Weighted clusters for the spin-1 XY model on the hyperoctagon lattice, Δ = 0

Spins 1 sit on the infinite hyperoctagon lattice (the cubic three-coordinated net (10,3)-a). Its 3D cell has four sites (A1 to A4), and A3(0,1,0) is A3 shifted by (0,1,0) cells. Each cell's six bonds are equivalent, with J = 1: A1–A2, A1–A3(0,1,0), A1–A4(0,0,−1), A2–A3, A2–A4, A3–A4(1,0,0).
H = Σ J (SˣᵢSˣⱼ + SʸᵢSʸⱼ + Δ SᶻᵢSᶻⱼ) counts each bond once, with Δ = 0 and ħ = 1. Bound the ground-state energy per site, e.

Bounds are rounded outwards (lower ones down, upper ones up), and the levels in the term-by-term sum down. Unless stated otherwise, gaps and percentages come from the printed numbers.

Let t be the mean of ⟨SˣSˣ + SʸSʸ⟩ over the bonds and z that of ⟨SᶻSᶻ⟩ over the bonds. Then e = 1.5 t. One bond splits by its total Sᶻ, with levels ±√2, 0, −1, 1, 0. Term by term, e ≥ −(3/2) × 1.4143 > −2.1215.

Any state bounds e from above. These repeat a unit along the given cell vectors, perhaps with commuting or disjoint gates on top, so that interval arithmetic can evaluate them on the infinite lattice.
optimized unit | repeated by | e ≤
eight unentangled spins | (1,1,0) (1,0,1) (0,1,1) | −1.5 + 10⁻⁶
eight spins with 12 commuting gates exp(−iθSᶻSᶻ), one a bond, in local axes | (1,1,0) (1,0,1) (0,1,1) | −1.5728
one 9-site and one 7-site cluster | (1,2,1) (1,0,1) (1,0,−1) | −1.5476
one 8-site cluster joined by two 3-site and one 2-site gate | (1,1,0) (1,0,1) (0,1,1) | −1.5827

For Anderson's cluster bound, spread one cell's total couplings, 6 for t and 0 for z, over the matching terms in a cluster, to make an operator W. Averaged over its symmetry copies, ⟨W⟩ = 4e in the ground state, so e ≥ λ/4 for its lowest eigenvalue λ. The weights can be tuned, and other terms added with weights that cancel over equivalent places, since neither changes that average. These are five of 13 clusters tried with tuned weights, each the best trade-off of bound and simplicity in its size range, except IV, picked as a weaker contrast:
I, A1 with its three neighbours: A1, A2, A3(0,1,0), A4(0,0,−1)
II, A1 with two of its three neighbours and two further sites: A1, A3(0,1,0), A4(0,0,−1), A2(0,1,0), A2(0,0,−1)
III, a bond with its four neighbours: A1, A2, A3, A4, A3(0,1,0), A4(0,0,−1)
IV, A1 with two of its three neighbours and four further sites: A1, A3(0,1,0), A4(0,0,−1), A2(0,1,0), A2(0,0,−1), A3(0,0,−1), A4(0,1,0)
V, a bond with its four neighbours and two further sites: A1, A2, A3, A4, A3(0,1,0), A4(0,0,−1), A3(−1,0,−1), A4(1,1,0)

The table has certified lower bounds on e, with the number of free weights in brackets. The gap is from a row's best bound to the best trial state's energy, relative to that energy's magnitude, 1.5827.
cluster | sites | bonds | equal weights | tuned weights | added one- and two-site terms | added three-site terms | gap | seconds
I | 4 | 3 | −1.7321 | none free | −1.7248 (1) | none free | 9.0% | 0.2
II | 5 | 4 | −1.7554 | −1.7286 (2) | −1.7270 (8) | −1.7270 (22) | 9.1% | 0.4
III | 6 | 5 | −1.6906 | −1.6626 (2) | −1.6625 (7) | −1.6624 (16) | 5.0% | 1
IV | 7 | 6 | −1.7267 | −1.7017 (4) | −1.7009 (21) | −1.7009 (91) | 7.5% | 3
V | 8 | 7 | −1.6918 | −1.6500 (6) | −1.6381 (31) | not run | 3.5% | 3
On V, tuned weights close 38% of the gap from −1.6918 and added one- and two-site terms 11%. The 6 sites of III beat the 7 of IV by 0.0385.

Number the sites of V from 1 to 8. Each row's terms share its weight evenly.
for | terms | equal weight | mean in a ground state of that W | tuned weight
t | 1–2 | 6/7 | −1.011 | 2.6
t | 1–5, 1–6 | 12/7 | −1.048 | 2.1
t | 2–3, 2–4 | 12/7 | −1.158 | 0.9
t | 5–8, 6–7 | 12/7 | −1.236 | 0.4
z | 1–2 | 0 | −0.097 | −1
z | 1–5, 1–6 | 0 | −0.128 | 0.2
z | 2–3, 2–4 | 0 | −0.176 | 0.7
z | 5–8, 6–7 | 0 | −0.271 | 0.1
Equal weights let t be −1.236 on 5–8 but −1.011 on the equivalent 1–2. Tuning gives these two terms the weights 0.20 and 2.6, and both means become −1.100 in a mixture of the tuned W's lowest states. For total Sᶻ = 0, 1, 2, 3, 4, W's lowest levels are −6.5999, −6.5701, −6.4739, −6.2869, −5.9532, and no other sector goes below the least of them. With these rounded weights, interval Cholesky factorization proves W ≥ −6.6000, so e ≥ −1.6500.

That optimum still tells apart operators that the lattice makes equivalent. Added terms equalize the sets (a) and (b) in turn, each the best of up to four tried, using eight of the 25 further free weights.
set | added terms | mean just before its turn | weight
(a) | SˣSˣ + SʸSʸ on 1–3, 1–4 | 1.008 | 0.17
(a) | SˣSˣ + SʸSʸ on 1–7, 1–8 | 0.949 | −1.17
(a) | SˣSˣ + SʸSʸ on 2–5, 2–6 | 1.014 | 0.81
(a) | SˣSˣ + SʸSʸ on 3–4 | 1.056 | 0.21
(a) | SˣSˣ + SʸSʸ on 5–6 | 1.034 | −0.02
(b) | (Sᶻ₁)² | 0.490 | 0.32
(b) | (Sᶻ₂)² | 0.470 | −0.31
(b) | (Sᶻ₃)², (Sᶻ₄)² | 0.457 | −0.2
(b) | (Sᶻ₅)², (Sᶻ₆)² | 0.474 | 0.09
(b) | (Sᶻ₇)², (Sᶻ₈)² | 0.501 | 0.1
The eight earlier weights are now 3.69, 1.83, 0.94, −0.46, −1.99, 1.21, 0.1, 0.68. With this rounding, W ≥ −6.5566, so e ≥ −1.6392, a gain of 0.0108. With unrounded weights, the two steps bring 85% and 15% of the gain. The table's −1.6381 comes from a separate certificate, with all 31 free weights tuned to seven decimals.

The best lower bound is the table's entry for V with added one- and two-site terms, whose certificate isn't printed. So −1.6381 ≤ e ≤ −1.5827, which is 0.0827 to 0.1381 below the unentangled state's −1.5. Quantum Monte Carlo on 864 sites at temperature 1/20 gives an uncertified −1.5895 ± 0.0004, 88% of the way from the lower bound to the upper.
uncertified mean | optimum of cluster V | best trial state | difference × coefficient in e
t | −1.0920 | −1.0552 | 0.0552
z | −0.1225 | −0.1021 | 0.0000
The last column adds up to 0.0552, which differs from cluster V's gap of 0.0554 owing to rounding.

Retuning cluster III, without added terms, at other values of Δ gives these bounds, beside its uncertified means:
Δ | e ≥ | t | z
−0.6 | −1.5580 | −1.10 | −0.10
−0.4 | −1.5900 | −1.10 | −0.11
−0.2 | −1.6246 | −1.11 | −0.12
0.2 | −1.7052 | −1.11 | −0.15
0.4 | −1.7543 | −1.10 | −0.18
0.8 | −1.8905 | −1.02 | −0.30
Used as a trial state at another Δ, the original ground state has energy e + (1.5 z)(Δ), which can't be below that row's bound. Since e ≤ −1.5827, Δ = 0.8 gives z ≥ (−1.8905 + 1.5827)/1.2 ≥ −0.257 and Δ = −0.6 gives z ≤ (−1.5580 + 1.5827)/(−0.9) ≤ −0.027.